A massless particle in a sum of two powers in two dimensions: local-energy bounds for a nonlocal operator

In the continuum in two dimensions (ħ = c = 1), H = |p| + V(r), where |p| = √(−∇²) and V = r^(3/2) + r. Bound the lowest level E for m = 0, |m| = 1 and |m| = 3. Gaps are relative to the kinetic energy.

Bounds are rounded outwards (lower ones down, upper ones up); bounds on L may have an extra margin. Gaps come from the printed numbers.

Dividing out r^|m| turns each sector into the radial problem in D = 2 + 2|m| dimensions. The kernel of |p| is negative off the diagonal, so Barta's inequality survives: E ≥ inf L, with L = V + (|p|ψ)/ψ, for any positive ψ. Take ψ = z^h Q(z), with z = a²/(a² + r²), h = (D + 1)/2 and a polynomial Q. Since z^h is the Poisson kernel, |p| acts on it by a derivative in a, and further derivatives give |p|z^(h+j) = z^h Tⱼ(z)/a, with T₀ = 2hz − 1 and Tⱼ₊₁ = Tⱼ + [Tⱼ/2 − (1 − z)(hTⱼ + zTⱼ′)]/(h + j). For each number of terms, a is chosen anew and linear programs choose Q, which is rounded to integers, and interval arithmetic proves each infimum. The tables show L at a few radii, the Ritz upper bound from the same functions, and the gap between the two bounds.

For m = 0, D = 2, and the recursion starts with T₀ = −1 + 3z, T₁ = −1/3 − 2z + 5z², T₂ = −1/5 − 3z/5 − 3z² + 7z³ and T₃ = −1/7 − 12z/35 − 6z²/7 − 4z³ + 9z⁴.
- a = 0.8 and Q = 1 give L = V + (−5 + 15z)/4 ≥ 2.14, tightest at r ≈ 0.80. This ψ has ⟨|p|⟩ = 5/4 and ⟨V⟩ ≈ 1.2244.
- a = 1 and Q = 3 + 2z give L = V + (−11 + 15z + 30z²)/(3Q) ≥ 2.24, tightest at r ≈ 0.75.
- a = 0.6 and Q = 20 − 22z + 9z² give L = V + (−217 + 1479z − 2055z² + 945z³)/(9Q) ≥ 2.296, tightest at r ≈ 0.32 and 0.78.
- a = 0.8 and Q = 7 + 38z − 57z² + 25z³ give L = V + (−1243 − 3084z + 35655z² − 52395z³ + 23625z⁴)/(84Q) ≥ 2.338, tightest at r ≈ 0, 0.32 and 0.97.
- a = 0.8 and Q = 1 + 6067z − 14097z² + 16213z³ − 9911z⁴ + 2616z⁵ give L ≥ 2.37, tightest at r ≈ 0, 0.39 and 0.89.
terms | L(0.1) | L(0.3) | L(0.6) | L(1.2) | L(3) | lower | upper | gap | lower bound's time
1 | 2.57 | 2.50 | 2.21 | 2.42 | 7.20 | 2.14 | 2.475 | 25% | 8 ms
2 | 2.36 | 2.40 | 2.28 | 2.53 | 7.24 | 2.24 | 2.421 | 14% | 0.2 s
3 | 2.428 | 2.300 | 2.318 | 2.543 | 7.251 | 2.296 | 2.4412 | 11% | 0.2 s
4 | 2.397 | 2.345 | 2.389 | 2.403 | 6.521 | 2.338 | 2.3956 | 4.4% | 0.2 s
6 | 2.427 | 2.377 | 2.376 | 2.413 | 4.910 | 2.37 | 2.3949 | 1.9% | 0.4 s
With up to eight terms Ritz reaches 2.3947, which leaves a gap of 1.9% of the kinetic energy, itself about 1.32.

For |m| = 1, D = 4, and the recursion starts with T₀ = −1 + 5z, T₁ = −1/5 − 2z + 7z², T₂ = −3/35 − 3z/7 − 3z² + 9z³ and T₃ = −1/21 − 4z/21 − 2z²/3 − 4z³ + 11z⁴.
- a = 1 and Q = 1 give L = V + (−1 + 5z) ≥ 3.49, tightest at r ≈ 1.0. This ψ has ⟨|p|⟩ = 2 and ⟨V⟩ ≈ 1.7947.
- a = 1.2 and Q = 1 + z give L = V + (−6 + 15z + 35z²)/(6Q) ≥ 3.57, tightest at r ≈ 0.95.
- a = 0.8 and Q = 13 − 17z + 7z² give L = V + (−51 + 480z − 700z² + 315z³)/(4Q) ≥ 3.628, tightest at r ≈ 0.34 and 0.97.
- a = 1 and Q = 1 + 12320z − 18655z² + 8476z³ give L = V + (−26662 − 383344z + 2867641z² − 4237779z³ + 1957956z⁴)/(21Q) ≥ 3.683, tightest at r ≈ 0.50 and 1.2.
- a = 1.2 and Q = 1 + z + 977z² − 1922z³ + 1402z⁴ − 344z⁵ give L ≥ 3.708, tightest at r ≈ 0.64 and 1.3.
terms | L(0.15) | L(0.5) | L(1) | L(2) | L(5) | lower | upper | gap | lower bound's time
1 | 4.10 | 3.85 | 3.50 | 4.83 | 15.37 | 3.49 | 3.795 | 15% | 20 ms
2 | 3.79 | 3.75 | 3.58 | 4.88 | 15.38 | 3.57 | 3.751 | 8.7% | 0.1 s
3 | 3.699 | 3.659 | 3.629 | 4.891 | 15.40 | 3.628 | 3.7644 | 6.6% | 0.2 s
4 | 3.962 | 3.684 | 3.699 | 4.311 | 12.203 | 3.683 | 3.7282 | 2.2% | 0.2 s
6 | 3.813 | 3.724 | 3.721 | 3.939 | 6.590 | 3.708 | 3.7274 | 0.94% | 0.3 s
With up to eight terms Ritz reaches 3.7274, which leaves a gap of 0.94% of the kinetic energy, itself about 2.07.

For |m| = 3, D = 8, and the recursion starts with T₀ = −1 + 9z, T₁ = −1/9 − 2z + 11z², T₂ = −1/33 − 3z/11 − 3z² + 13z³ and T₃ = −5/429 − 12z/143 − 6z²/13 − 4z³ + 15z⁴.
- a = 1.2 and Q = 1 give L = V + (−5 + 45z)/6 ≥ 5.39, tightest at r ≈ 1.4. This ψ has ⟨|p|⟩ = 10/3 and ⟨V⟩ ≈ 2.3819.
- a = 1.5 and Q = 1 + 2z give L = V + (−22 + 90z + 396z²)/(27Q) ≥ 5.51, tightest at r ≈ 1.2.
- a = 1 and Q = 7 − 14z + 8z² give L = V + (−563 + 8793z − 17622z² + 10296z³)/(99Q) ≥ 5.565, tightest at r ≈ 1.3.
- a = 1.2 and Q = 1 + 16903z − 32241z² + 17198z³ give L = V + (−7094935 − 170187660z + 1767813300z² − 3139797375z³ + 1660036950z⁴)/(7722Q) ≥ 5.605, tightest at r ≈ 0.74 and 1.4.
- a = 1.5 and Q = 12 − 185z + 1010z² − 1694z³ + 1203z⁴ − 308z⁵ give L ≥ 5.6503, tightest at r ≈ 0.90 and 1.5.
terms | L(0.25) | L(0.8) | L(1.5) | L(3) | L(8) | lower | upper | gap | lower bound's time
1 | 6.73 | 5.87 | 5.43 | 8.40 | 29.96 | 5.39 | 5.716 | 10% | 7 ms
2 | 5.91 | 5.69 | 5.60 | 8.51 | 29.99 | 5.51 | 5.675 | 5.2% | 0.1 s
3 | 7.998 | 5.596 | 5.604 | 8.464 | 29.98 | 5.565 | 5.6865 | 3.8% | 0.2 s
4 | 7.137 | 5.611 | 5.613 | 7.860 | 27.00 | 5.605 | 5.6589 | 1.7% | 0.3 s
6 | 5.809 | 5.6540 | 5.6505 | 5.6674 | 30.44 | 5.6503 | 5.65767 | 0.23% | 0.4 s
With up to eight terms Ritz reaches 5.65763, which leaves a gap of 0.23% of the kinetic energy, itself about 3.16.

The step from m = 0 to |m| = 1 is between 1.313 and 1.358.